Order of two Bloch levels at Γ in a body-centred cubic lattice with space group I4̄3d

A particle in the infinite continuum has H = −∇² + V, with

V = −1.5 C₁ − 2.5 C₂
C₁ = sin 3x cos y + cos 3x sin z + cyclic
C₂ = sin 3x sin 2y cos z − cos 3x sin y sin 2z + cyclic

Lengths are in units of a/2π and energies of (2πħ/a)²/2m, for a cube of side a. Reciprocal vectors G = (h, j, l) have integer entries with h + j + l even, and |G|² = h² + j² + l².

At Bloch vector k = (0, 0, 0), sector A is even under (x, y, z) → (z, −x, −y + π), and odd under (y + π/2, x + π/2, z + π/2). Sector B is even under (z + π/2, y + π/2, x + π/2) and (x, −y, −z + π). Bound their lowest levels, E_A and E_B, and Δ = E_B − E_A. “+ cyclic” adds the two images, under x → y → z → x, of all the terms before it in its sum.

Bounds are rounded outwards (lower ones down, upper ones up), and each term in a sum's upper bound is rounded up. Percentages, and bounds on Δ for this V, come from the printed numbers.

Term by term V ≥ −(1.5×6 + 2.5×6) = −24, and subdividing the cell proves V ≥ v = −9.61.

Sector A has symmetrized waves of kinetic energy 2, 4, 10, …, of which eleven are needed.

function | kinetic energy t | mean square
f₁ = sin(x + y) + sin(x − y) + cyclic | 2 | 3
f₂ = cos 2x + cos 2y + cos 2z | 4 | 3/2
f₃ = sin 3x cos y − cos 3x sin z + cyclic | 10 | 3/2
f₄ = sin 2x sin 2y sin 2z | 12 | 1/8
f₅ = sin 3x sin 2y cos z + cos 3x sin y sin 2z + cyclic | 14 | 3/4
f₆ = cos 3x cos 2y sin z + sin 3x cos y cos 2z + cyclic | 14 | 3/4
f₇ = sin 4x cos y sin z + cyclic | 18 | 3/8
f₈ = cos 4x sin y cos z + cyclic | 18 | 3/8
f₉ = sin(3x + 3y) + sin(3x − 3y) + cyclic | 18 | 3
f₁₀ = cos 4x cos 2y + cos 4x cos 2z + cyclic | 20 | 3/2
f₁₁ = cos 4x sin 3y cos z − cos 4x sin y cos 3z + cyclic | 26 | 3/4

C₁f₁ = f₂ + f₅ + 2 f₇ − (1/2) f₁₀
C₂f₁ = (1/2) f₃ + 3 f₄ + f₆ − f₈ − (1/2) f₉ − (1/2) f₁₁
Vf₁ = −1.5 f₂ − 1.25 f₃ − 7.5 f₄ − 1.5 f₅ − 2.5 f₆ − 3 f₇ + 2.5 f₈ + 1.25 f₉ + 0.75 f₁₀ + 1.25 f₁₁

So f₁ has energy θ = 2, and squared couplings (after normalization) w₂ = 1.5²/2 = 1.125, w₃ = 1.25²/2 = 0.78125, w₄ = 7.5²/24 = 2.34375, w₅ = 1.5²/4 = 0.5625, w₆ = 2.5²/4 = 1.5625, w₇ = 3²/8 = 1.125, w₈ = 2.5²/8 = 0.78125, w₉ = 1.25² = 1.5625, w₁₀ = 0.75²/2 = 0.28125 and w₁₁ = 1.25²/4 = 0.390625. W = V − v is nonnegative with mean 9.61 in f₁, so Cauchy–Schwarz gives W ≥ |Wf₁⟩⟨Wf₁|/⟨f₁, Wf₁⟩ (Aronszajn). This rank-one term lifts the lowest level of −∇² + v from −7.61 to at least E, for any E between that and the next level, −5.61, at which Σ w/(t + v − E) ≤ 9.61²/(E + 7.61) − 9.61. At E = −5.65 the left side is 1.125/0.04 + 0.78125/6.04 + 2.34375/8.04 + 2.125/10.04 + 3.46875/14.04 + 0.28125/16.04 + 0.390625/22.04 ≤ 28.125 + 0.130 + 0.292 + 0.212 + 0.248 + 0.018 + 0.018 = 29.043 and the right is at least 37.508, so E_A ≥ −5.65. V averages 0 in f₂, so f₁ + u f₂ has energy (2 − 1.5 u + 2 u²)/(1 + 0.5 u²), and u = 0.61 gives E_A ≤ 1.55.

Sector B starts at t = 0, 2, 4, …, of which seven are needed.

function | t | mean square
g₁ = 1 | 0 | 1
g₂ = sin 3x cos y + sin y cos 3z | 10 | 1/2
g₃ = cos 3x sin z + cos x sin 3z | 10 | 1/2
g₄ = sin x cos 3y + sin 3y cos z | 10 | 1/2
g₅ = sin 3x sin 2y cos z − sin x sin 2y cos 3z | 14 | 1/4
g₆ = cos 3x sin y sin 2z − sin 2x cos y sin 3z | 14 | 1/4
g₇ = sin 2x cos 3y sin z − cos x sin 3y sin 2z | 14 | 1/4

C₁g₁ = g₂ + g₃ + g₄
C₂g₁ = g₅ − g₆ − g₇
Vg₁ = −1.5 g₂ − 1.5 g₃ − 1.5 g₄ − 2.5 g₅ + 2.5 g₆ + 2.5 g₇

Here θ = 0, and w₂ = 1.5²/2 = 1.125, w₃ = 1.5²/2 = 1.125, w₄ = 1.5²/2 = 1.125, w₅ = 2.5²/4 = 1.5625, w₆ = 2.5²/4 = 1.5625 and w₇ = 2.5²/4 = 1.5625. Now W has mean 9.61, and E = −7.62 lies between −9.61 and −7.61. The sum is 3.375/8.01 + 4.6875/12.01 ≤ 0.422 + 0.391 = 0.813, against 9.61²/1.99 − 9.61 ≥ 36.798, so E_B ≥ −7.62. V averages 0 in g₂, so g₁ + u g₂ has energy (−1.5 u + 5 u²)/(1 + 0.5 u²), and u = 0.15 gives E_B ≤ −0.11.

So far −9.17 ≤ Δ ≤ 5.54, which leaves the order open. Now let P project on a sector's n functions of least kinetic energy, listed above or not. Ritz's upper bound ignores the rest. Schur's lower bound keeps the couplings to them, but lowers V to −9.61 among them. Aronszajn's lowers W = V + 9.61 ≥ 0 to WP(PWP)⁻¹PW, and also bounds the second level, which Temple's inequality needs.

sector | n | Ritz (upper) | Schur | Aronszajn | Temple | (upper − best lower)/splitting | time
A | 1 | 2.00 | −5.78 | −5.65 | no bound | 546% | 4 ms
A | 3 | 1.38 | −0.58 | −0.26 | −8.09 | 117% | 4 ms
A | 7 | 0.83 | 0.40 | 0.43 | −0.67 | 29% | 4 ms
A | 16 | 0.605 | 0.582 | 0.583 | 0.421 | 1.6% | 5 ms
A | 36 | 0.58777 | 0.58688 | 0.58690 | 0.57553 | 0.062% | 8 ms
A | 80 | 0.5870143 | 0.5870092 | 0.5870093 | 0.5868824 | 0.00036% | 18 ms
B | 1 | 0.00 | −7.62 | −7.62 | no bound | 544% | 4 ms
B | 3 | 0.00 | −4.03 | −3.76 | no bound | 268% | 4 ms
B | 7 | 0.00 | −2.15 | −1.85 | no bound | 132% | 5 ms
B | 18 | −0.775 | −0.836 | −0.829 | −1.457 | 3.9% | 8 ms
B | 43 | −0.802 | −0.817 | −0.817 | −1.068 | 1.1% | 13 ms
B | 98 | −0.81337 | −0.81388 | −0.81387 | −0.82798 | 0.036% | 39 ms
B | 218 | −0.8137898 | −0.8137946 | −0.8137945 | −0.8140398 | 0.00034% | 0.2 s

Hence −1.4008088 ≤ Δ ≤ −1.4007991, and B is lower. Among all the levels at this k (uncertified), E_A is band 2 and E_B is band 1.

First-order perturbation theory gives Δ = −2. Second order gives 2 − 1.125/2 − 0.78125/8 − 2.34375/10 − 2.125/12 − 3.46875/16 − 0.28125/18 − 0.390625/24 ≈ 0.680 for A, which is provably too high, by about 6.6% of |Δ|. For B it gives 0 − 3.375/10 − 4.6875/14 ≈ −0.672, which is provably too high, by about 10% of |Δ|.

By Hellmann–Feynman, ⟨C⟩ is a level's slope in that term's amplitude. Every term has mean 0 in f₁ and g₁. The means in the converged states are uncertified, and the last column is proved.

term | mean in state A | in state B | Δ without the term
C₁ | 0.88 | 0.59 | [−1.68, −1.67]
C₂ | 0.58 | 0.36 | [−1.72, −1.71]